Do 6dσ and 6hσ cross in PH¹⁵⁺?

An electron in ℝ³ has H = −½Δ − 15/r_A − 1/r_B in atomic units, with A and B fixed R apart. In ξ = (r_A+r_B)/R and η = (r_B−r_A)/R, the level 6dσ has axial angular momentum m = 0, 3 nodes in ξ and 2 nodes in η, and 6hσ has m = 0, no node in ξ and 5 nodes in η (the names are those of the united atom). Are their energies E(R) ever equal?

Bounds are rounded outwards (lower ones down, upper ones up). The column "apart by at least" and the percentage come from the printed bounds.

6dσ starts from charge 16's 6d as −32/9 − (64/189)R². 4sσ, 5pσ and 6dσ never cross, so at large R they end at −225/32 (n = 4 on A), −9/2 (n = 5 on A) and −25/8 (n = 6 on A), 6dσ with parabolic numbers n₁ = 3, n₂ = 2. There it is about −25/8 − 1/R + 3/(5R²).
6hσ starts from charge 16's 6h as −32/9 − 0.02763R². The levels 1sσ, 2pσ, … differ only in η nodes and never cross. At large R the first 5 go to A's n = 1 to 5, so 6hσ ends at −25/8 on A, with n = 6 and parabolic numbers n₁ = 0, n₂ = 5. There it is about −25/8 − 1/R − 3/R².
These series put 6dσ lower at small R and 6hσ lower at large R.

With E = −2p²/R², 2r_Ar_B(H−E) is the sum of X = −∂(ξ²−1)∂ + p²(ξ²−1) − 16Rξ on ξ > 1 and Y = −∂(1−η²)∂ + p²(1−η²) − 14Rη on |η| < 1. 6dσ pairs X's fourth eigenvalue α with Y's third β, and 6hσ the lowest with the sixth. As α + β grows with p and vanishes at the level, a level is above a trial energy exactly when its α + β > 0 there. On Laguerre and Legendre series, X and Y are diagonal plus a sum of squares. Dropping the squares beyond a cut gives exact floors under α and β, and zeroing the coefficients beyond it gives ceilings.
At R = 0.7 and p = 0.938, 6dσ has α ≤ −8.42 and β ≤ 8.34, so α + β ≤ −0.08; 6hσ has α ≥ −30.7 and β ≥ 30.8, so α + β ≥ 0.1. So 6dσ < −2(0.938/0.7)² < 6hσ.
At R = 1 and p = 1.335, 6dσ has α ≥ −9.32 and β ≥ 9.41, so α + β ≥ 0.09; 6hσ has α ≤ −31.9 and β ≤ 31.8, so α + β ≤ −0.1. So 6hσ < −2(1.335/1)² < 6dσ.
Hence they cross between 0.7 and 1. At 1, cuts at N Laguerre and L Legendre terms give:
N | L | 6hσ | 6dσ | apart by at least | time
5 | 7 | [−3.81, −3.52] | [−4.16, −3.48] | overlap | 10 ms
6 | 9 | [−3.59, −3.58] | [−3.70, −3.55] | overlap | 10 ms
7 | 9 | [−3.5876, −3.5851] | [−3.5501, −3.5500] | 0.035 | 10 ms

Bisecting [0.7, 1], with cuts that enclose each level to 1/30 of their difference before rounding:
R | 6dσ | 6hσ | lower | N, L (each the larger of the two levels')
0.8 | [−3.591, −3.590] | [−3.575, −3.574] | 6dσ | 8, 10
0.9 | [−3.5695, −3.5693] | [−3.5794, −3.5793] | 6hσ | 7, 10
0.85 | [−3.5797, −3.5796] | [−3.5767, −3.5765] | 6dσ | 8, 10
0.88 | [−3.5736, −3.5734] | [−3.5783, −3.5781] | 6hσ | 7, 10
0.86 | [−3.57756, −3.57755] | [−3.57713, −3.57712] | 6dσ | 8, 11
0.87 | [−3.5756, −3.5754] | [−3.5777, −3.5776] | 6hσ | 7, 10
0.865 | [−3.57653, −3.57652] | [−3.57742, −3.57738] | 6hσ | 7, 10
0.862 | [−3.577143, −3.577141] | [−3.577228, −3.577227] | 6hσ | 8, 11
A crossing lies in [0.86, 0.862], a range of 0.23%. The product RE falls as R grows, by the virial theorem, so the energy there is between 0.862×(−3.5772)/0.86 ≥ −3.586 and 0.86×(−3.5775)/0.862 ≤ −3.569, using long cuts for 6dσ's floor at 0.862 and its ceiling at 0.86.

There, uncertified, 6dσ has kinetic energy 3.40, ⟨ξ⟩ = 2.94 and ⟨η⟩ = −0.11 in its eigenfunctions of X and Y, and 6hσ has 3.62, 4.74 and −0.10, so the slopes differ by 0.22/0.860 ≈ 0.26. Both have m = 0, yet the non-crossing rule fails, because α is a further conserved quantity: about −8.98 for 6dσ and −31.3 for 6hσ.

Since RE falls, on a stretch [x, y] the difference 6dσ − 6hσ is at least (y × 6dσ's floor at y − x × 6hσ's ceiling at x)/y:
on [1.9, 2], (1.9×3.69 − 2×3.44)/2 ≥ 0.0655;
on [1.805, 1.9], (1.805×3.67 − 1.9×3.44)/1.9 ≥ 0.0465;
on [1.723, 1.805], (1.723×3.66 − 1.805×3.45)/1.805 ≥ 0.0437;
on [1.651, 1.723], (1.651×3.65 − 1.723×3.46)/1.723 ≥ 0.0374;
on [1.587, 1.651], (1.587×3.64 − 1.651×3.47)/1.651 ≥ 0.0288;
on [1.531, 1.587], (1.531×3.63 − 1.587×3.47)/1.587 ≥ 0.0319;
on [1.48, 1.531], (1.48×3.62 − 1.531×3.48)/1.531 ≥ 0.0194;
on [1, 1.0055], (1×3.585 − 1.0055×3.55)/1.0055 ≥ 0.0153.
With 23 more such stretches, not shown, that excludes a crossing from 1 to 2.